Exactly solvable pieces for the spin-1 Heisenberg model on the stacked Union Jack lattice, J = (1, 1, 1/2, 2/3)

Spins 1 sit on the infinite stacked Union Jack lattice (identical layers directly above each other). Its 3D cell has two sites (A, B), and A(1,0,0) is A shifted by (1,0,0) cells. Each cell's eight bonds form four symmetry classes:
class 1, J₁ = 1: A–A(1,0,0), A–A(0,1,0) (in a layer, making sheets)
class 2, J₂ = 1: A–B, A–B(1,0,0), A–B(0,−1,0), A–B(1,−1,0) (in a layer, making sheets)
class 3, J₃ = 1/2: A–A(0,0,1) (between layers, making chains)
class 4, J₄ = 2/3: B–B(0,0,1) (between layers, making chains)
H = Σ J Sᵢ·Sⱼ counts each bond once, with ħ = 1. Bound the ground-state energy per site, e.

Decimal bounds are rounded outwards (lower ones down, upper ones up). Gaps and percentages come from the printed numbers.

Let cₖ be the mean of ⟨S·S⟩ over class k. The classes have 1, 2, 1/2 and 1/2 bonds per site, so e = c₁ + 2c₂ + (1/4)c₃ + (1/3)c₄. An operator inequality on a small piece, averaged over its symmetry copies, constrains c₁, c₂, c₃ and c₄ in any state. Minimizing e under such constraints gives a lower bound. A piece's sites are numbered as listed, and a sum of spins shares its letter with its quantum number.

Single bonds allow −2 ≤ c₁, c₂, c₃, c₄ ≤ 1, so e ≥ −43/6, with the optimum c = (−2, −2, −2, −2).

Stars.
(a) On the six-arm star {A, B, A(0,0,1), A(0,0,−1), B(1,0,0), B(0,−1,0), B(1,−1,0)}, K = S₂+…+S₇ and T = S₁+K give S₁·K = (1/2)T(T+1) − (1/2)K(K+1) − 1, with minimum −7 at (K, T) = (6, 5) (next −6 at (5, 4), then −5 at (4, 3)). Its bonds 1–2, 1–5, 1–6, 1–7 (class 2) and 1–3, 1–4 (class 3) give 4c₂ + 2c₃ ≥ −7, which the last optimum's −12 violates.
(b) The six-arm star {B, A, A(−1,0,0), A(0,1,0), B(0,0,1), B(0,0,−1), A(−1,1,0)} has the levels of (a). Its bonds 1–2, 1–3, 1–4, 1–7 (class 2) and 1–5, 1–6 (class 4) give 4c₂ + 2c₄ ≥ −7, which the last optimum's −12 violates.
(c) On the eight-arm star {A, B, A(1,0,0), A(−1,0,0), A(0,1,0), A(0,−1,0), B(1,0,0), B(0,−1,0), B(1,−1,0)}, K = S₂+…+S₉ and T = S₁+K give S₁·K = (1/2)T(T+1) − (1/2)K(K+1) − 1, with minimum −9 at (K, T) = (8, 7) (next −8 at (7, 6), then −7 at (6, 5)). Its bonds 1–3, 1–4, 1–5, 1–6 (class 1) and 1–2, 1–7, 1–8, 1–9 (class 2) give 4c₁ + 4c₂ ≥ −9, which the last optimum's −16 violates.
(d) On the ten-arm star {A, B, A(1,0,0), A(−1,0,0), A(0,1,0), A(0,−1,0), A(0,0,1), A(0,0,−1), B(1,0,0), B(0,−1,0), B(1,−1,0)}, K = S₂+…+S₁₁ and T = S₁+K give S₁·K = (1/2)T(T+1) − (1/2)K(K+1) − 1, with minimum −11 at (K, T) = (10, 9) (next −10 at (9, 8), then −9 at (8, 7)). Its bonds 1–3, 1–4, 1–5, 1–6 (class 1), 1–2, 1–9, 1–10, 1–11 (class 2) and 1–7, 1–8 (class 3) give 4c₁ + 4c₂ + 2c₃ ≥ −11, which the last optimum's −20 violates.
By (a), (b), (c) and (d), e = (1/12)(4c₂ + 2c₃) + (1/6)(4c₂ + 2c₄) + (5/24)(4c₁ + 4c₂) + (1/24)(4c₁ + 4c₂ + 2c₃) ≥ −7/12 − 7/6 − 15/8 − 11/24 = −49/12, now at c = (−1, −5/4, −1, −1).

Simplices.
(e) On the triangle {A, B, A(0,1,0)}, T = S₁+S₂+S₃ gives S₁·S₂ + S₁·S₃ + S₂·S₃ = (1/2)T(T+1) − 3, with minimum −3 at T = 0 (next −2 at 1, then 0 at 2). Its bonds 1–3 (class 1) and 1–2, 2–3 (class 2) give c₁ + 2c₂ ≥ −3, which the last optimum's −7/2 violates.
The new optimum also rests on a piece of an earlier kind.
(f) On the two-arm star {B, B(0,0,1), B(0,0,−1)}, K = S₂+S₃ and T = S₁+K give S₁·K = (1/2)T(T+1) − (1/2)K(K+1) − 1, with minimum −3 at (K, T) = (2, 1) (next −2 at (1, 0), then −1 at (1, 1) and (2, 2)). Its two bonds of class 4 give 2c₄ ≥ −3, which the last optimum's −2 satisfies.
By (f), (b), (d) and (e), e = (1/24)(2c₄) + (1/8)(4c₂ + 2c₄) + (1/8)(4c₁ + 4c₂ + 2c₃) + (1/2)(c₁ + 2c₂) ≥ −1/8 − 7/8 − 11/8 − 3/2 = −31/8, now at c = (−1, −1, −3/2, −3/2).

Complete multipartite pieces gain nothing, as c = (−1, −1, −3/2, −3/2) still satisfies all 6 inequalities kept for these pieces, which aren't listed here.

Pieces with weighted inner bonds.
(g) On the 5-site piece {A, A(0,0,1), A(0,0,−1), B, A(−1,0,0)}, K = S₄+S₅, L = S₂+S₃+K and T = S₁+L give 2S₁·L + S₄·S₅ = T(T+1) − L(L+1) + (1/2)K(K+1) − 4, with minimum −9 at (K, L, T) = (1, 3, 2) and (2, 4, 3) (next −8 at (0, 2, 1)). Its bonds 1–5 (class 1), 1–4, 4–5 (class 2) and 1–2, 1–3 (class 3), counted with their weights, give 2c₁ + 3c₂ + 4c₃ ≥ −9, which the last optimum's −11 violates.
(h) On the square pyramid {B, A, A(−1,1,0), A(−1,0,0), A(0,1,0)}, K = S₂+S₃, L = S₄+S₅, M = K+L and T = S₁+M give 3S₁·M + K·L = (3/2)T(T+1) − M(M+1) − (1/2)L(L+1) − (1/2)K(K+1) − 3, with minimum −12 at (K, L, M, T) = (2, 2, 2, 1) and (2, 2, 3, 2) (next −11 at (2, 2, 1, 0) and (2, 2, 4, 3)). Its bonds 2–4, 2–5, 3–4, 3–5 (class 1) and 1–2, 1–3, 1–4, 1–5 (class 2), counted with their weights, give 4c₁ + 12c₂ ≥ −12, which the last optimum's −16 violates.
(i) On the 7-site piece {B, B(0,0,1), B(0,0,−1), A, A(−1,1,0), A(−1,0,0), A(0,1,0)}, K = S₄+S₅, L = S₆+S₇, M = K+L, N = S₂+S₃+M and T = S₁+N give 3S₁·N + K·L = (3/2)T(T+1) − (3/2)N(N+1) + (1/2)M(M+1) − (1/2)L(L+1) − (1/2)K(K+1) − 3, with minimum −18 at (K, L, M, N, T) = (2, 2, 2, 4, 3) and (2, 2, 3, 5, 4) (next −17 at (2, 2, 1, 3, 2) and (2, 2, 4, 6, 5)). Its bonds 4–6, 4–7, 5–6, 5–7 (class 1), 1–4, 1–5, 1–6, 1–7 (class 2) and 1–2, 1–3 (class 4), counted with their weights, give 4c₁ + 12c₂ + 6c₄ ≥ −18, which the last optimum's −25 violates.
(j) On the four-triangle windmill {A, B, A(−1,0,0), A(1,0,0), B(1,−1,0), A(0,1,0), B(1,0,0), A(0,−1,0), B(0,−1,0)}, K = S₂+S₃, L = S₄+S₅, M = S₆+S₇, N = S₈+S₉, P = K+L+M+N and T = S₁+P give 2S₁·P + S₈·S₉ + S₆·S₇ + S₄·S₅ + S₂·S₃ = T(T+1) − P(P+1) + (1/2)N(N+1) + (1/2)M(M+1) + (1/2)L(L+1) + (1/2)K(K+1) − 10, with minimum −14 at (K, L, M, N, P, T) = (1, 1, 1, 1, 4, 3), (1, 1, 1, 2, 5, 4), (1, 1, 2, 2, 6, 5), (1, 2, 2, 2, 7, 6) and (2, 2, 2, 2, 8, 7) (next −13), up to swapping like groups of sites. Its four class-1 and eight class-2 bonds, counted with their weights, give 8c₁ + 12c₂ ≥ −14, which the last optimum's −20 violates.
By (g), (h), (i) and (j), e = (1/16)(2c₁ + 3c₂ + 4c₃) + (1/36)(4c₁ + 12c₂) + (1/18)(4c₁ + 12c₂ + 6c₄) + (13/192)(8c₁ + 12c₂) ≥ −9/16 − 1/3 − 1 − 91/96 = −91/32, now at c = (−1/2, −5/6, −11/8, −1).

Trial states give upper bounds.
Put B down and A up, reversing with each step along the third axis. Then 0 of 2, 4 of 4, 1 of 1 and 1 of 1 bonds are antiparallel, so c = (1, −1, −1, −1) and e ≤ −19/12 < −1.5833.
On each antiparallel bond, with i up and j down, now apply exp(−2iθ SˣᵢSʸⱼ), and write s = sin θ, u = cos θ. These gates commute, and a partner of spin S shortens a site's mean spin by u^(2S). Summing 2S over a site's partners gives m = 12. With g = uᵐ⁻¹, a gated bond's ⟨S·S⟩ is multiplied by gᵢgⱼ + s(gᵢ + gⱼ), and any other's by u^(2S) for each partner that its ends don't share:
  c₁ = u¹⁶
  c₂ = −u²² − 2su¹¹
  c₃ = −u²² − 2su¹¹
  c₄ = −u²² − 2su¹¹
At s = 0.12, c ≈ (0.8904, −1.0741, −1.0741, −1.0741) and e ≤ −1.8843.

Each row keeps the pieces above it, except in the last column. Gaps run from the exact fractions above to the −1.8843 of the gated state, relative to its magnitude.
pieces added | inequalities kept for these pieces (the strongest for each left side) | e ≥ | gap | e ≥ from these and single bonds
single bonds | 8 | −7.1667 | 280% | −7.1667
stars | 26 | −4.0834 | 117% | −4.0834
simplices | 1 | −3.8750 | 106% | −4.1667
complete multipartite pieces | 6 | −3.8750 | 106% | −5.1667
pieces with weighted inner bonds | 75 | −2.8438 | 51% | −2.8438
The last column also rests on:
  4c₂ ≥ −6, from equal weights on the square {A, A(1,0,0), B(1,0,0), B(1,−1,0)} (opposite corners first)
  2c₂ + c₃ + c₄ ≥ −6, from equal weights on the square {A, B(0,0,1), B, A(0,0,1)} (opposite corners first)
  4c₁ + 2c₂ ≥ −8, from equal weights on the complete bipartite graph of 2 + 3 sites {A, A(1,1,0), A(1,0,0), A(0,1,0), B(1,0,0)}
  for simplices, e = (1/4)c₃ + (1/3)c₄ + (c₁ + 2c₂) ≥ −1/2 − 2/3 − 3 = −25/6
  for complete multipartite pieces, e = (1/12)c₄ + (1/4)(4c₂) + (1/4)(2c₂ + c₃ + c₄) + (1/4)(4c₁ + 2c₂) ≥ −1/6 − 3/2 − 3/2 − 2 = −31/6
Of the inequalities kept in all rows together, 95 aren't printed above, as no bound in the table needs them.

So −2.8438 ≤ e ≤ −1.8843. The gated state leaves slack 3.2621 in (g), 2.6724 in (h), 2.2278 in (i) and 8.2340 in (j). Multiplied by 1/16, 1/36, 1/18 and 13/192, that is 21%, 8%, 13% and 58% of the gap of 0.9595. With e ≤ −1.8843, single bonds and the lettered inequalities force −1.334 ≤ c₂ ≤ 0.513; c₄ ≥ −1.500.

Varying J₄ alone also uses:
  4c₁ + 8c₂ + 4c₄ ≥ −13, from weights 2 (1–2, 1–3, 1–4, 1–5, 1–6, 1–7) and 1 (4–6, 4–7, 5–6, 5–7) on the 7-site piece {B, B(0,0,1), B(0,0,−1), A, A(−1,1,0), A(−1,0,0), A(0,1,0)}
The bound is then a broken line:
J₄ | optimal c | e ≥
0 to 1 | (−1/2, −5/6, −11/8, −1) | −241/96 − (1/2)J₄
1 to 29/16 | (−3/4, −2/3, −11/8, −7/6) | −233/96 − (7/12)J₄
29/16 to 2 | (−3/4, −1/2, −3/2, −3/2) | −17/8 − (3/4)J₄